Bosons with pair hopping on the trellis lattice at filling 1/2

Each site of the infinite trellis lattice (the 3.3.3.4.4 tiling, of ladders joined by zigzag bonds) holds any number of bosons, n = b†b. A site has 2 leg bonds, 1 rung bond and 2 zigzag bonds.
H = −Σ_leg K_ij − Σ_rung K_ij − ¼ Σ_zigzag K_ij + Σ u_i, with K_ij = b_i†b_j + (1/3)b_i†²b_j² + h.c. and u = 4n(n − 1).
Bound e, the lowest energy per site at mean density ⟨n⟩ = 1/2.

Bounds and percentage ranges are rounded outwards (lower ends down, upper ends up). Gaps and other percentages come from the printed numbers.

Anderson's bound writes H as a sum of overlapping cluster Hamiltonians h, each at least its lowest level. A chemical potential handles the density: replacing u by v = u + 1.3n shifts e by 0.65. Each h conserves N = Σ n, so small N can be diagonalized (levels at or near the minimum are rounded down, to certified floors). For the tail of large N, h is bounded by a sum of one-site floors, since K_ij ≤ κ_i + κ_j with κ = (2/3)n + (1/3)n².
A leg bond has h = −K₁₂ + (2/7)(v₁ + v₂). On |1, 1⟩, |2, 0⟩ (symmetrized) it is [26/35, −2; −2, 248/105]. For N = 0…2 the lowest levels are 0, −0.6286, −0.605. For whole n the floor is (17/21)n² − (151/105)n ≥ n − 172/105 on each end, so h ≥ N − 344/105, which is at least −0.2762 from N = 3 on.
A rung bond has the same h as a leg bond.
A zigzag bond has 1/4 times the h of a leg bond.
So e ≥ −0.65 − 0.6286 + 1/2 × (−0.6286) − 0.1572 ≥ −1.751.

For the star of bonds around a site, let h be 0.55u + n at the centre, plus the mean of 0.27u + 0.61n − K over its 2 leg neighbours, plus 0.13u + 0.3n − 0.5K for its rung neighbour, plus the mean of 0.05u + 0.17n − 0.25K over its 2 zigzag neighbours. For N = 0…6 the lowest levels are 0, −0.307, −0.408, −0.4123, −0.359, −0.242, −0.052, and none is below 0.204 from there to N = 11. For whole n the floor is (97/60)n² − (71/30)n ≥ 0.3n − 1.05 on the centre, (28/75)n² − (341/600)n ≥ 0.3n − 0.495 on each of 2 tips, (53/150)n² − (83/150)n ≥ 0.3n − 0.5 on one tip and (7/120)n² − (59/600)n ≥ 0.3n − 0.67 on each of 2 tips, so h ≥ 0.3N − 3.88, which is at least −0.28 from N = 12 on. The stars add up to H with u replaced by u + 2.08n, so e ≥ −1.04 − 0.4123 ≥ −1.453.

Trial states bound e from above. The best Gutzwiller product of one-site states that was found has probabilities P(0), P(1), … ≈ 0.544, 0.414, 0.040, 0.002, <0.001, … with |⟨b⟩| = 0.67. From its unrounded amplitudes, on-site energy 0.37 and hopping −1.677 give e ≤ −1.307. Products of clusters of 2 sites, holding all the rung bonds, give −1.317. Those of 3 sites, holding 2/3 of the leg bonds, give −1.321. Those of 4 sites, holding 1/2 of the leg bonds and all the rung bonds, give −1.330.

In the table, a cluster's bonds first have equal weights within a class, each with its share of its ends. Then each u, n and bond gets its own weight. The chemical potential is optimized for every entry. Sectors up to the listed N (lower for a row's smaller clusters) are certified one by one, on symmetric states, which hold the lowest level by Perron–Frobenius. A star's rim is the bonds among its tips. Gaps from the reweighted bounds to −1.330 are relative to T = 1.67, the size of the hopping energy in the cluster product.
clusters | sites | N ≤ | states in the largest sector | e ≥ (equal) | e ≥ (reweighted) | gap | seconds
bonds | 2, 2, 2 | 24 | 13 | −1.751 | −1.751 | 25% | 0.2
triangles + rung bonds | 3, 2 | 5 | 12 | −1.629 | −1.604 | 16% | 0.07
4-rings + zigzag bonds | 4, 2 | 6 | 24 | −1.566 | −1.550 | 13% | 0.05
two triangles on one bond + rung bonds | 4, 2 | 6 | 44 | −1.619 | −1.600 | 16% | 0.08
stars | 6 | 11 | 1512 | −1.454 | −1.453 | 7.4% | 0.8
stars with their rims | 6 | 11 | 2240 | −1.474 | −1.453 | 7.4% | 1

For the stars, leaving the weights of n or of u unoptimized gives −1.453 or −1.454. With all weights free, also making equivalent sites agree on every P(n) up to n = 4 adds nothing visible. At the reweighted optimum (−1.453) the 6-site cluster has N = 3, and P(n) ≈ 0.531, 0.438, 0.030, 0.001, <0.001, … on a site of degree 5, against 0.540, 0.421, 0.037, 0.002, <0.001, … in the cluster product. Thus −1.453 ≤ e ≤ −1.330, and the Gutzwiller bound is too high by 1.3% to 8.8% of T.

With the hopping scaled by s, using reweighted stars:
s | e ≥ | Gutzwiller e ≤ | its largest |⟨b⟩|
1/4 | −0.300 | −0.244 | 0.56
1/2 | −0.650 | −0.546 | 0.61
3/4 | −1.037 | −0.905 | 0.65
5/4 | −1.888 | −1.739 | 0.69
As e is concave in s, the true hopping energy at s = 1 is at least (−1.888 + 1.33)/0.25 = −2.232 and at most (−1.33 + 0.3)/0.75 < −1.373.